Using the spin of an open shell in a 2-RDM bound: 5 electrons in 5 orbitals of the radical [CH2]S

The radical CH₃S (SMILES [CH2]S). Bond lengths in Å: C–S 1.71; C–H3 1.07. We keep 5 electrons in 5 atom-centred combinations of ROHF/6-31G orbitals of the doublet, and freeze the other 20. They are 1 = sp(C→S), 2 = sp(S→C), 3 = sp(C→H3), 4 = s(H3), 5 = p(C).

H = Σ h_pq E_pq + ½ Σ (pq|rs)(E_pq E_rs − δ_qr E_ps), where E_pq = a_p†a_q + b_p†b_q, and a and b annihilate up and down electrons. Our bounds are for this finite model, defined by these rounded integrals, with h_pq = h_qp, (pq|rs) = (qp|rs) = (rs|pq) and all others zero. Repulsion integrals under 3 were replaced by their mean field. All energies are in millihartree.
h11 = −2493, h22 = −1817, h33 = −2465, h44 = −1826, h55 = −2090, h12 = −428, h13 = −138, h14 = −40, h15 = 15, h23 = −69, h24 = −49, h25 = 15, h34 = −424, h35 = 17
(11|11) = 774, (11|22) = 423, (11|33) = 627, (11|44) = 366, (11|55) = 539, (22|22) = 590, (22|33) = 321, (22|44) = 229, (22|55) = 327, (33|33) = 809, (33|44) = 502, (33|55) = 556, (44|44) = 824, (44|55) = 353, (55|55) = 522
(12|12) = 15, (13|13) = 61, (14|14) = 7, (15|15) = 48, (23|23) = 4, (25|25) = 3, (34|34) = 13, (35|35) = 62, (45|45) = 5
(11|12) = 25, (11|13) = 20, (11|14) = 28, (11|15) = −4, (11|23) = 7, (11|34) = −20, (11|35) = 10, (11|45) = −5, (22|12) = 30, (22|13) = 15, (22|14) = 15, (22|23) = −16, (22|24) = −6, (22|25) = 5, (22|34) = −6, (22|35) = 9, (22|45) = −3, (33|12) = −3, (33|13) = 14, (33|14) = 6, (33|15) = 11, (33|23) = 24, (33|25) = −7, (33|34) = 4, (44|13) = 10, (44|14) = −26, (44|15) = 9, (44|23) = 16, (44|25) = −4, (44|34) = 21, (44|45) = 15, (55|12) = 4, (55|14) = 13, (55|15) = −11, (55|23) = 12, (55|25) = −5, (55|34) = −8, (55|35) = −14, (55|45) = −4
(12|13) = 6, (13|14) = −4, (13|15) = 4, (13|23) = −4, (13|34) = 4, (13|35) = 6, (14|15) = −3, (14|34) = −3, (15|35) = 23, (15|45) = 4, (25|35) = 3, (35|45) = 4

How cheaply can we narrow the window on the energy E of the lowest doublet, and how much comes from its spin alone? The variational 2-RDM (two-electron reduced density matrix) lower bound, or bootstrap, is a semidefinite program. Its unknowns are the one- and two-body moments (expectation values), and it minimizes ⟨H⟩ under conditions that the true state meets. The moments that it finds, the minimizer, need not be those of any state. They can be taken real, and averaged over spin rotations. For an open shell, averaging over rotations makes the program smaller but the bound weaker. We start with the sum rules ⟨N⟩ = 5, ⟨E_pq N⟩ = 5⟨E_pq⟩ and ⟨S²⟩ = ¾, and with ⟨O†O⟩ ≥ 0 for every O that removes two electrons (the P condition), adds two (Q) or moves one (G). Our plan from the start is to take the state with Sz = S in place of the average over rotations. In the first step we compare that with some cheap conditions, and then we set a target for the gap. At each later step we try further conditions, going on to larger ones, up to a limit, if none gains much. We shortlist them by their results, and from that list keep the cheapest that meets the target, or else the cheapest that gains at least nine tenths as much as the best.

For orbital 1, say, α1 = a1†a1, β1 = b1†b1, α1′ = 1 − α1, S1 is its spin, and s1 projects on single occupation. A configuration lists the number of electrons in each orbital. The upper bound comes from a trial state, here the lowest doublet eigenvector, at −7958.960. Its main configurations, with their weights rounded down, are 11111 33.3%, 11201 16.0%, 20111 12.0%, 02111 11.9%, 11021 8.4%, 02201 6.6%. Numbers are computed in floating point unless they are called proved. Proved bounds are rounded outwards. Unproved energies and gains can be off by 1 in their last digit, as we round them so that they add up. Working uses the printed numbers, an expectation value given without working uses the unrounded moments, and a 0 may be a small number rounded.

Step 1. P, Q and G give −7963.840, which leaves a gap of 4.880. We show a few of the moments, rounded, in units of 10⁻⁵. We mostly pick ones that differ a lot from the trial state's, or that a test below depends on.
moment | meaning | trial state | minimizer
S1·S5 | spin correlation of sp(C→S) and p(C) | 2463 | 3982
S2·S5 | spin correlation of sp(S→C) and p(C) | −2630 | −4022
S3·S4 | spin correlation of sp(C→H3) and s(H3) | −42842 | −43534
S3·S5 | spin correlation of sp(C→H3) and p(C) | 2749 | 4240
S4·S5 | spin correlation of s(H3) and p(C) | −2943 | −4207
E31 | an electron from sp(C→S) to sp(C→H3) | 2293 | 2183
E31² | a pair from sp(C→S) to sp(C→H3) | −730 | −1177
Against the trial state, the minimizer changes the terms of H that move no electrons by −7.26. Among the others, it saves most on moving an electron from sp(C→S) to sp(C→H3) (−0.82), then a pair from sp(C→S) to sp(C→H3) (−0.27).

To find the numbered tests, we scan thousands of simple inequalities and equations at the minimizer, and pick a few that it breaks, favouring short ones with a large estimated gain. For contrast, we sometimes add one that it meets.

Erdahl's T1 condition is ⟨O†O + OO†⟩ ≥ 0 for any sum O of products of three annihilators. The three-body terms cancel.
(1) This tests the spins and occupations of sp(C→H3), s(H3) and p(C) with the T1 operators u = a3a4b5 and v = a3b4a5, writing (u,v) for ⟨u†v + vu†⟩.
(u,u) = ⟨α3α4β5 + α3′α4′β5′⟩ = ⟨1 − α3 − α4 − β5 + α3α4 + α3β5 + α4β5⟩ = 100000 − 56588 − 43474 − 49860 + 95 + 26764 + 23064 = 1
(v,v) = ⟨α3β4α5 + α3′β4′α5′⟩ = ⟨1 − α3 − β4 − α5 + α3β4 + α3α5 + β4α5⟩ = 100000 − 56588 − 43474 − 49860 + 29118 + 29591 + 23064 = 31851
(u,v) = ⟨−a4†b5†b4a5⟩ = −2805
For O = 12u + v, (O,O) = 144(1) + 31851 + 24(−2805) = −35325, which is impossible. The trial state gives 8312.

T2 is like T1, but for products of a creator followed by two annihilators. Braces limit O to some orbitals. Three sets in braces give the orbitals for each of O's three factors. Doublet or quartet limits O to that spin. We can ask that a few orbitals have a positive reduced density matrix, with only the electron numbers and spins that the other orbitals can complete. Its higher moments are new unknowns, shared with any other condition on those orbitals.
A condition's cost is its number of Lagrange multipliers: one for an equation or inequality, and r(r + 1)/2 for each spin block with r rows, which makes 1000 for P, Q and G. Its least eigenvalue is that of its matrix at the current minimizer, in the moments' units, with a row for each distinct product of operators. Its gain is the rise in the bound when we add it and solve again. A density matrix has a row for each allowed state. Higher moments are chosen to make the least eigenvalue as large as possible, even where kept conditions share them.
Instead of averaging over rotations, we can take the member |ψ⟩ of the multiplet with Sz = S. Its up and down moments are then separate unknowns, the sum rules say that N↑ − 3, N↓ − 2 and S₊ = Σ a_p†b_p annihilate it, and each block has one change in Sz instead of one spin.
To search for good orbitals for a type of condition, we estimate the gains of many choices, solve with up to three of the most promising, and list the best. Other candidates may just take the orbitals of a numbered test. In all we solve with 15 conditions, and list 7.
condition | cost | least eigenvalue | gain
T1 on {3}{4}{5} | 4 | −418 | 0.895
T1 on {3,4,5} | 37 | −481 | 1.166
density matrix of {3,4,5} | 103 | −49 | 1.368
quartet T2 on {4,5}†{1,3,4,5}{2,3,4,5} | 210 | −174 | 0.982
T1 on {1,3,4,5} | 220 | −573 | 2.212
T2 on {2,3,4,5}†{1,3}{2,4} | 664 | −510 | 2.222
P, Q and G for Sz = S | 2795 | – | 3.834
Taking Sz = S gains most in this table, but we put a low cap on the others' cost. Adding all of T1 instead would gain 4.467 at a cost of 875. As planned, we take Sz = S from now on, and the gap falls to 1.046. We set a target of 0.1.

Step 2.
moment | meaning | trial state | minimizer
α1 − β1 | spin density of sp(C→S) | 3592 | 3790
α2 − β2 | spin density of sp(S→C) | −3147 | −3300
S1·S3 | spin correlation of sp(C→S) and sp(C→H3) | 808 | 1131
S2·S4 | spin correlation of sp(S→C) and s(H3) | 769 | 1100
E31² | a pair from sp(C→S) to sp(C→H3) | −730 | −1037

The negative eigenvalues of the whole T1 matrix, over spin orbitals, add up to −2152 in those units, with most weight on products of the orbitals 134 (7%), 345 (7%), 123 (7%) and 234 (6%). Those of T2 add up to −10117, led by 3†34 (3%), 4†12 (3%), 1†12 (3%) and 4†34 (3%).

(2) X = β3 + β4 + β5 − 1 takes integer values, so X(X − 1) ≥ 0.
⟨½X(X − 1)⟩ = ⟨1 − β3 − β4 − β5 + β3β4 + β3β5 + β4β5⟩ = 100000 − 54595 − 45228 − 339 + 22 + 81 + 63 = 4, so it holds. The trial state gives 26.4.

(3) In a doublet, the spins of sp(C→H3) and s(H3) are correlated equally along every axis, since 3 S3z S4z − S3·S4 has spin 2, which can't couple ½ to ½.
⟨3 S3z S4z − S3·S4⟩ = ⟨½ α3α4 − ½ β3α4 − ½ α3β4 + a3†b4†b3a4 + ½ β3β4⟩ = ½(309) − ½(26946) − ½(30740) + 28668 + ½(22) = −9.5, which is impossible.

Spin-resolved P, Q and G count only the part of O|ψ⟩ whose spin equals its Sz = M ≥ 0. With O′ = [S₊, O] and O″ = [S₊, O′], its squared norm is ⟨O†O⟩ − ⟨O′†O′⟩/(2M + 2) + ⟨O″†O″⟩/(2(2M + 2)(2M + 3)). The quadrupole sum rules say that all two-body operators of spin 2 have zero expectation in a doublet.
We solve with 10 conditions, and list 7.
condition | cost | least eigenvalue | gain
density matrix of {1,2} | 26 | – | 0.000
quadrupole sum rules | 55 | – | 0.066
T2 on {3,4}†{1,2}{1,2} | 116 | −29 | 0.005
spin-resolved P | 380 | −27 | 0.020
spin-resolved Q | 380 | −38 | 0.021
T1 on {1,2,3,4} | 620 | −107 | 0.567
spin-resolved G | 1600 | −108 | 0.222
We keep T1 on {1,2,3,4}, and the gap falls to 0.479.

Step 3.
moment | meaning | trial state | minimizer
α1 − β1 | spin density of sp(C→S) | 3592 | 3725
α5 − β5 | spin density of p(C) | 99116 | 99012
S1·S3 | spin correlation of sp(C→S) and sp(C→H3) | 808 | 906
S2·S4 | spin correlation of sp(S→C) and s(H3) | 769 | 877
E53 | an electron from sp(C→H3) to p(C) | −3333 | −3626

The negative eigenvalues of T1 add up to −1389, led by 345 (9%), 125 (8%), 145 (7%) and 235 (7%).

(4) In a doublet, the spins of sp(S→C) and p(C) are correlated equally along every axis, since 3 S2z S5z − S2·S5 has spin 2, which can't couple ½ to ½.
⟨3 S2z S5z − S2·S5⟩ = ⟨½ α2α5 − ½ β2α5 − ½ α2β5 + a2†b5†b2a5 + ½ β2β5⟩ = ½(48209) − ½(51715) − ½(262) + 1811 + ½(95) = −25.5, which is impossible.

We solve with 10 conditions, and list 7.
condition | cost | least eigenvalue | gain
density matrix of {1,2} | 26 | – | 0.000
quadrupole sum rules | 55 | – | 0.044
T1 on {1,5}{1,5}{2,3,5} | 162 | −27 | 0.018
spin-resolved Q | 380 | −28 | 0.026
spin-resolved P | 380 | −22 | 0.015
T1 on {1,3,4,5} | 620 | −54 | 0.126
spin-resolved G | 1600 | −63 | 0.108
We keep T1 on {1,3,4,5}, and the gap falls to 0.353.

Step 4.
moment | meaning | trial state | minimizer
s5 | p(C) singly occupied | 99596 | 99530
α3 − β3 | spin density of sp(C→H3) | 3978 | 4082
α5 − β5 | spin density of p(C) | 99116 | 99029
S2·S4 | spin correlation of sp(S→C) and s(H3) | 769 | 817
E53 | an electron from sp(C→H3) to p(C) | −3333 | −3576
Against the trial state, the minimizer changes the terms of H that move no electrons by −0.48. Among the others, it saves most on moving an electron from sp(C→H3) to p(C) (−0.13), then an electron from sp(C→S) to p(C) (−0.11), then an electron from sp(C→S) to sp(C→H3) (−0.06).

The negative eigenvalues of T1 add up to −1014, led by 125 (9%), 235 (7%), 145 (7%) and 135 (6%). Those of T2 add up to −4573, led by 2†12 (3%), 1†12 (3%), 5†12 (3%) and 2†25 (3%).

(5) In a doublet, the spins of sp(C→S) and sp(S→C) are correlated equally along every axis, since 3 S1z S2z − S1·S2 has spin 2, which can't couple ½ to ½.
⟨3 S1z S2z − S1·S2⟩ = ⟨½ α1α2 − ½ β1α2 − ½ α1β2 + a1†b2†b1a2 + ½ β1β2⟩ = ½(366) − ½(27327) − ½(30719) + 28825 + ½(19) = −5.5, which is impossible.

T2′ extends T2 by letting each of its two squares add its own single annihilators, on any of the same orbitals, to O.
We solve with 17 conditions, and list 11.
condition | cost | least eigenvalue | gain
quadrupole sum rules | 55 | – | 0.038
T1 on {2,3,5} | 92 | −12 | 0.003
density matrix of {2,3,4} | 205 | – | 0.077
spin-resolved Q | 380 | −11 | 0.009
spin-resolved P | 380 | −22 | 0.010
T1 on {1,2,3,5} | 620 | −41 | 0.054
T2 on {1,2}†{3,5}{1,3,4,5} | 1300 | −40 | 0.026
spin-resolved G | 1600 | −39 | 0.065
T2′ on {2,3,4} | 1896 | −7.4 | 0.017
all of T1 | 2660 | −77 | 0.319
T2 on {1,2,3,4,5}†{1,2,5}{1,2,5} | 3900 | −61 | 0.058
We keep all of T1, and the gap falls to 0.034.

That meets the target. All three spin-resolved conditions and the quadrupole sum rules, in place of our additions, would leave 0.770. Leaving out each addition in turn would lose 0.000, 0.000 and 0.319. So T1 on {1,2,3,4}, the costliest that the target can spare, could now be dropped, which would save 620 and leave a gap of 0.034. For comparison, P, Q and G for Sz = S would leave 0.001 with all of T2′ at a cost of 36960.

For the conditions that we kept, the Lagrange multipliers write H as a constant plus terms with nonnegative expectation values (a sum-of-squares certificate, too long to print). Rounding them and the trial state, checking in exact arithmetic and rounding the result outwards proves −7958.995 ≤ E ≤ −7958.960.
Evaluating the certificate in the trial state shows where the remaining gap is, rounded so as to add up: 0.002 in P, 0.004 in Q, 0.021 in G and 0.007 in all of T1. The other conditions have under 0.001 each.